The order of the low levels of BH₃⁶⁺ (regular tetrahedron, R = 2 bohr)

Two electrons move in the continuum around fixed nuclei: B, H(1), H(2) and H(3) form a regular tetrahedron of edge R, where R = 2. In atomic units Ĥ = h₁ + h₂ + 1/r₁₂, with h = −∇²/2 − 5/r_B − 1/r_H(1) − 1/r_H(2) − 1/r_H(3). Energies omit the nuclear repulsion, 3·1/2 + 3·5/2 = 9. The point group is C3v, with B at (0, 0, 0.61), H(1) at (1.15, 0, −1.02), H(2) at (−0.58, 1.00, −1.02) and H(3) at (−0.58, −1.00, −1.02). Levels are numbered 1¹A₁, 2¹A₁, … in each sector. How much of their order can be proved?

Bounds are rounded outwards (lower ones down, upper ones up). Gaps come from the printed numbers.

The states of h below −2.62 are counted by the eigenvalues above 1 of its Birman–Schwinger kernel. Expanding that in 1540 Sturmians, with a bound on the rest, shows that eigenvalue number 12 is at most 0.962, so there are only 11: 5×a₁ + 3×e. Gaussian orbitals |i⟩ approximate those, and 2×e + 3×a₁ more allow for correlation. Bounds on their residuals prove h ≥ Σ eᵢ|i⟩⟨i| − 2.62(1 − P), where P projects on all 18. These are the main ones used below, with their radius about the centre of charge, their mean inverse distance from each kind of centre (which shows where they sit) and their e:

orbital | √⟨r²⟩ | ⟨1/r_B⟩ | ⟨1/r_H(1)⟩ | e
1a₁ | 0.700 | 5.00 | 0.50 | −14.002
2a₁ | 1.04 | 1.12 | 0.71 | −5.124
1e | 1.19 | 1.23 | 0.53 | −4.634
3a₁ | 1.53 | 1.29 | 0.41 | −4.320
4a₁ | 1.6 | 0.80 | 0.76 | −3.509

Without repulsion a configuration has its bare energy, the sum of its e. A state with an electron outside P is only known to lie above −14.002 − 2.62 = −16.622, a ceiling on every bound from these orbitals. Bazley's projection restores part of the repulsion: by Cauchy–Schwarz, 1/r₁₂ is at least the operator that is (Q r₁₂ Q)⁻¹ on a set Q of configurations and 0 elsewhere, so that replacement lowers every level. Here Q holds all 324 products, and the true Ĥ in the same space gives upper bounds (19 s). Each gap is relative to the level's distance below the one-electron ion at −14.001.

level | leading configuration (uncertified) | its bare energy | lower | upper | gap
1¹A₁ | (1a₁)² 99% | −14.002 − 14.002 = −28.004 | −25.338 | −25.017 | 2.9%
1³A₁ | 1a₁ 2a₁ 95% | −14.002 − 5.124 = −19.126 | −18.250 | −18.237 | 0.31%
2¹A₁ | 1a₁ 2a₁ 92% | −14.002 − 5.124 = −19.126 | −18.179 | −18.139 | 0.97%
1³E | 1a₁ 1e 94% | −14.002 − 4.634 = −18.636 | −17.638 | −17.598 | 1.1%
1¹E | 1a₁ 1e 90% | −14.002 − 4.634 = −18.636 | −17.576 | −17.508 | 1.9%
2³A₁ | 1a₁ 3a₁ 97% | −14.002 − 4.320 = −18.322 | −17.344 | −17.292 | 1.6%
3¹A₁ | 1a₁ 3a₁ 96% | −14.002 − 4.320 = −18.322 | −17.241 | −17.118 | 3.9%
3³A₁ | 1a₁ 4a₁ 94% | −14.002 − 3.509 = −17.511 | −16.833 | −16.774 | 2.1%

The same calculation puts every other level at −16.765 or above, so exactly 3·1 + 1·2 + 3·3 + 1·6 = 20 states lie lower, counting each level's spin and spatial degeneracy. The proved order is 1¹A₁ < 1³A₁ < 2¹A₁ < 1³E < 1¹E < 2³A₁ < 3¹A₁ < 3³A₁.

Separate Temple–Lehmann bounds with correlated Gaussians narrow 1¹A₁ to [−25.03477408, −25.03476531], 1³A₁ to [−18.24101, −18.23995], 2¹A₁ to [−18.1520, −18.1469] and 1³E to [−17.61469, −17.61249].

Where one configuration makes up at least half of both a triplet and a singlet of the same symmetry, the best of these enclosures test Hund's rule. The means are those of the pure configuration in each spin:

configuration | levels | ⟨r₁₂⟩ | ⟨1/r₁₂⟩ | singlet − triplet | lower level
1a₁ 2a₁ | 1³A₁, 2¹A₁ | 1.26, 1.23 | 0.957, 1.11 | [0.08795, 0.09411] | triplet
1a₁ 1e | 1³E, 1¹E | 1.10, 1.05 | 1.11, 1.27 | [0.03649, 0.10669] | triplet
1a₁ 3a₁ | 2³A₁, 3¹A₁ | 1.13, 1.10 | 1.06, 1.27 | [0.051, 0.226] | triplet